Two-mode Dicke model of 5 + 1 qubits with a diamagnetic term

Qubits with Pauli matrices X, Y, Z form groups of N = 5 and 1, and Σₛ sums over group s. They couple to two untruncated modes through q = a + a†, q′ = b + b† and yₛ = ΣₛXᵢ/√Nₛ. In units of a's quantum,
H = a†a + 2.25b†b + 0.25Σ₁Zᵢ + 0.75Σ₂Zᵢ + 0.1q² + 0.3qy₁ + 0.4qy₂ + 0.4q′y₂.
Enclose the ground energy E over all spin sectors, and ⟨q²⟩.

Bounds and percentage ranges are rounded outwards (lower ends down, upper ends up), and product states' energies are rounded up. Gaps and percentage errors come from the printed numbers.

With |A|² = A†A, a†a = |a − a†|²/4 + q²/4 − 1/2, so the commuting coordinates x = (q, q′, y₁, y₂) have the potential xᵀKx/4, with K = [1.4, 0, 0.6, 0.8; 0, 2.25, 0, 0.8; 0.6, 0, 0, 0; 0.8, 0.8, 0, 0]. The qubits' splittings are Δ = 0.5, 1.5. If each group were an oscillator (Holstein–Primakoff), the squared frequencies would be the eigenvalues of diag(1, 2.25, 0.5, 1.5)(K + diag(0, 0, 0.5, 1.5)), so z⁴ − 8.9625z³ + 20.50625z² − 11.37365625z + 0.35420625 = 0 and z ≈ 0.0331, 0.768, 2.44, 5.73. The unrounded roots estimate E as (Σ√z − 5.25)/2 − 2 ≈ −2.1192. A product state with ⟨X⟩ = 0, 0, and each mode in its best Gaussian state, gives E ≤ −1.9083. Ritz's method on 5952 permutation-symmetric states about it gives E ≤ −2.0749, a gain of C ≈ 0.167.

From below, subtract |A|²/4 for one operator A on each mode and each qubit, as if the ground state were a Gaussian in x.
For a: A = (a − a†) + 1.091q − 0.026q′ + 0.422y₁ + 0.339y₂. Its commutator leaves (1.091 − 1)/2 = 0.0455.
For b: A = 1.5(b − b†) − 0.039q + 1.48q′ + 0.018y₁ + 0.34y₂. Its commutator leaves (2.22 − 2.25)/2 = −0.015.
For a qubit of group 1: A = −icY + 0.748(X − y₁/√5) + (0.282q + 0.008q′ + 0.61y₁ − 0.057y₂)/√5. Its own X has the weight 0.748 + (0.61 − 0.748)/5 = 0.7204, so c = 0.5/0.7204 ≈ 0.69406 makes the commutator supply 0.25Z. In the sum over the group, Σ(X − y/√N)² = N − y² and its cross terms cancel, so the group costs 5(c² + 0.748²)/4 ≤ 1.3016.
For the single qubit: A = −icY + 0.356q + 0.238q′ − 0.089y₁ + 1.289y₂, with c = 1.5/1.289. Adding 1.377²(y₂² − 1)/4 = 0 makes its cost (c² + 1.377²)/4 ≤ 0.8126.
Let W's rows be the linear forms in x that end each A. What is left of K is
K + diag(0, 0, 0.748², 1.377²) − WᵀW = [0.001938, −0.000898, −0.000036, 0.000601; −0.000898, 0.002216, 0.000634, −0.000712; −0.000036, 0.000634, 0.001075, 0.000313; 0.000601, −0.000712, 0.000313, 0.000838].
That is positive semidefinite, with the nonzero pivots 0.0019, 0.0018, 8.6e-4, 2.9e-4, so E ≥ 0.0455 − 0.015 − 1.3016 − 0.8126 = −2.0837.

With more digits, and with parts of W left out:
restriction | lower bound | gap/C | time
no x in the modes' A (adiabatic) | −3.626 | 9.3 | 20 ms
W diagonal | −3.168 | 6.5 | 20 ms
no q or q′ in the qubits' A | −2.187 | 0.67 | 20 ms
no y in the modes' A | −2.304 | 1.4 | 20 ms
no restriction | −2.0819 | 0.042 | 20 ms
The oscillator estimate is too low by 22% to 27% of C.

Re-optimized squares give H + 0.05q² ≥ −2.0222 and H − 0.05q² ≥ −2.1548. Subtracting E ≤ −2.0749 and dividing shows 1.054 ≤ ⟨q²⟩ ≤ 1.598 in the ground state, where a's vacuum has 1.

With one thing changed, and C taken afresh in each row:
change | product state's ⟨X⟩ | its energy | oscillator estimate | E | gap/C
mode–qubit couplings × 0.25 | 0, 0 | −1.908392 | −1.917161 | [−1.917122, −1.917109] | 0.0015
× 0.5 | 0, 0 | −1.90839 | −1.94521 | [−1.94448, −1.94426] | 0.0061
× 0.75 | 0, 0 | −1.9083 | −2.0000 | [−1.9950, −1.9935] | 0.018
× 1.5 | 0.847, 0.891 | −2.414 | unstable | [−2.614, −2.513] | 1.0
× 2 | 0.953, 0.968 | −3.752 | unstable | [−3.887, −3.777] | 4.4
each N × 4 | 0, 0 | −7.9083 | −8.1192 | [−8.1047, −8.0992] | 0.029
each N × 20 | 0, 0 | −39.9083 | −40.1192 | [−40.1156, −40.1133] | 0.011